The order of the low levels of LiHe₂H⁶⁺ (line, R = 2 bohr)

Two electrons move in the continuum around fixed nuclei: He(1), He(2), Li and H lie on a line in that order, with spacing R, where R = 2. In atomic units Ĥ = h₁ + h₂ + 1/r₁₂, with h = −∇²/2 − 2/r_He(1) − 2/r_He(2) − 3/r_Li − 1/r_H. Energies omit the nuclear repulsion, 3/2 + 4/2 + 6/2 + 2/4 + 6/4 + 2/6 ≈ 8.833. The point group is C∞v, of whose rotations about the z axis only multiples of 45° are used to sort the states. Levels are numbered 1¹Σ⁺, 2¹Σ⁺, … in each sector. How much of their order can be proved?

Bounds are rounded outwards (lower ones down, upper ones up). Gaps come from the printed numbers.

The states of h below −1.54 are counted by the eigenvalues above 1 of its Birman–Schwinger kernel. Expanding that in 2024 Sturmians, with a bound on the rest, shows that eigenvalue number 25 is at most 0.956, so there are only 24: 10×σ + 5×π + 2×δ. Gaussian orbitals |i⟩ approximate those, and 6×σ + 2×π more allow for correlation. Bounds on their residuals prove h ≥ Σ eᵢ|i⟩⟨i| − 1.54(1 − P), where P projects on all 34. These are the main ones used below, with their radius about the centre of charge, their mean inverse distance from each kind of centre (which shows where they sit) and their e:

orbital | √⟨r²⟩ | ⟨1/r_He(1)⟩ | ⟨1/r_He(2)⟩ | ⟨1/r_Li⟩ | ⟨1/r_H⟩ | e
1σ | 1.35 | 0.25 | 0.51 | 2.99 | 0.49 | −6.510
2σ | 1.17 | 0.53 | 1.98 | 0.54 | 0.25 | −4.753
3σ | 2.67 | 1.91 | 0.61 | 0.30 | 0.18 | −3.910
4σ | 2.40 | 0.30 | 0.53 | 0.79 | 0.81 | −3.042
1π | 1.8 | 0.30 | 0.58 | 0.75 | 0.37 | −3.016
5σ | 2.1 | 0.35 | 0.64 | 0.87 | 0.48 | −2.841
2π | 2.2 | 0.44 | 0.61 | 0.52 | 0.31 | −2.521

Without repulsion a configuration has its bare energy, the sum of its e. A state with an electron outside P is only known to lie above −6.510 − 1.54 = −8.050, a ceiling on every bound from these orbitals. Bazley's projection restores part of the repulsion: by Cauchy–Schwarz, 1/r₁₂ is at least the operator that is (Q r₁₂ Q)⁻¹ on a set Q of configurations and 0 elsewhere, so that replacement lowers every level. Here Q holds all 1156 products, and the true Ĥ in the same space gives upper bounds (23 s). Each gap is relative to the level's distance below the one-electron ion at −6.507.

level | leading configuration (uncertified) | its bare energy | lower | upper | gap
1¹Σ⁺ | (1σ)² 92% | −6.510 − 6.510 = −13.020 | −11.470 | −11.321 | 3.1%
1³Σ⁺ | 1σ 2σ 98% | −6.510 − 4.753 = −11.263 | −10.773 | −10.762 | 0.26%
2¹Σ⁺ | 1σ 2σ 91% | −6.510 − 4.753 = −11.263 | −10.732 | −10.705 | 0.64%
2³Σ⁺ | 1σ 3σ 98% | −6.510 − 3.910 = −10.420 | −10.130 | −10.124 | 0.17%
3¹Σ⁺ | 1σ 3σ 96% | −6.510 − 3.910 = −10.420 | −10.123 | −10.113 | 0.28%
1³Π | 1σ 1π 85% | −6.510 − 3.016 = −9.526 | −8.934 | −8.920 | 0.58%
3³Σ⁺ | 1σ 4σ 94% | −6.510 − 3.042 = −9.552 | −8.913 | −8.895 | 0.75%
1¹Π | 1σ 1π 77% | −6.510 − 3.016 = −9.526 | −8.909 | −8.889 | 0.84%
4¹Σ⁺ | 1σ 4σ 91% | −6.510 − 3.042 = −9.552 | −8.860 | −8.826 | 1.5%
4³Σ⁺ | 1σ 5σ 94% | −6.510 − 2.841 = −9.351 | −8.764 | −8.746 | 0.80%
5¹Σ⁺ | 1σ 5σ 82% | −6.510 − 2.841 = −9.351 | −8.669 | −8.612 | 2.7%
2³Π | 1σ 2π 79% | −6.510 − 2.521 = −9.031 | −8.558 | −8.540 | 0.89%

The same calculation puts every other level at −8.524 or above, so exactly 5·1 + 1·2 + 4·3 + 2·6 = 31 states lie lower, counting each level's spin and spatial degeneracy. The proved order is 1¹Σ⁺ < 1³Σ⁺ < 2¹Σ⁺ < 2³Σ⁺ < 3¹Σ⁺ < 1³Π < {3³Σ⁺, 1¹Π} < 4¹Σ⁺ < 4³Σ⁺ < 5¹Σ⁺ < 2³Π, with overlapping enclosures in braces. Repulsion puts 1¹Π below 4¹Σ⁺, although 1σ 1π starts 0.026 above 1σ 4σ.

Separate Temple–Lehmann bounds with correlated Gaussians narrow 1¹Σ⁺ to [−11.3327248, −11.3326329], 1³Σ⁺ to [−10.763148, −10.762941] and 1³Π to [−8.92419, −8.92244].

Where one configuration makes up at least half of both a triplet and a singlet of the same symmetry, the best of these enclosures test Hund's rule. The means are those of the pure configuration in each spin:

configuration | levels | ⟨r₁₂⟩ | ⟨1/r₁₂⟩ | singlet − triplet | lower level
1σ 2σ | 1³Σ⁺, 2¹Σ⁺ | 2.16, 2.13 | 0.509, 0.551 | [0.030941, 0.058148] | triplet
1σ 3σ | 2³Σ⁺, 3¹Σ⁺ | 3.78, 3.77 | 0.291, 0.301 | [0.001, 0.017] | triplet
1σ 1π | 1³Π, 1¹Π | 1.77, 1.68 | 0.683, 0.785 | [0.01344, 0.03519] | triplet
1σ 4σ | 3³Σ⁺, 4¹Σ⁺ | 1.76, 1.67 | 0.696, 0.815 | [0.035, 0.087] | triplet
1σ 5σ | 4³Σ⁺, 5¹Σ⁺ | 1.92, 1.88 | 0.624, 0.795 | [0.077, 0.152] | triplet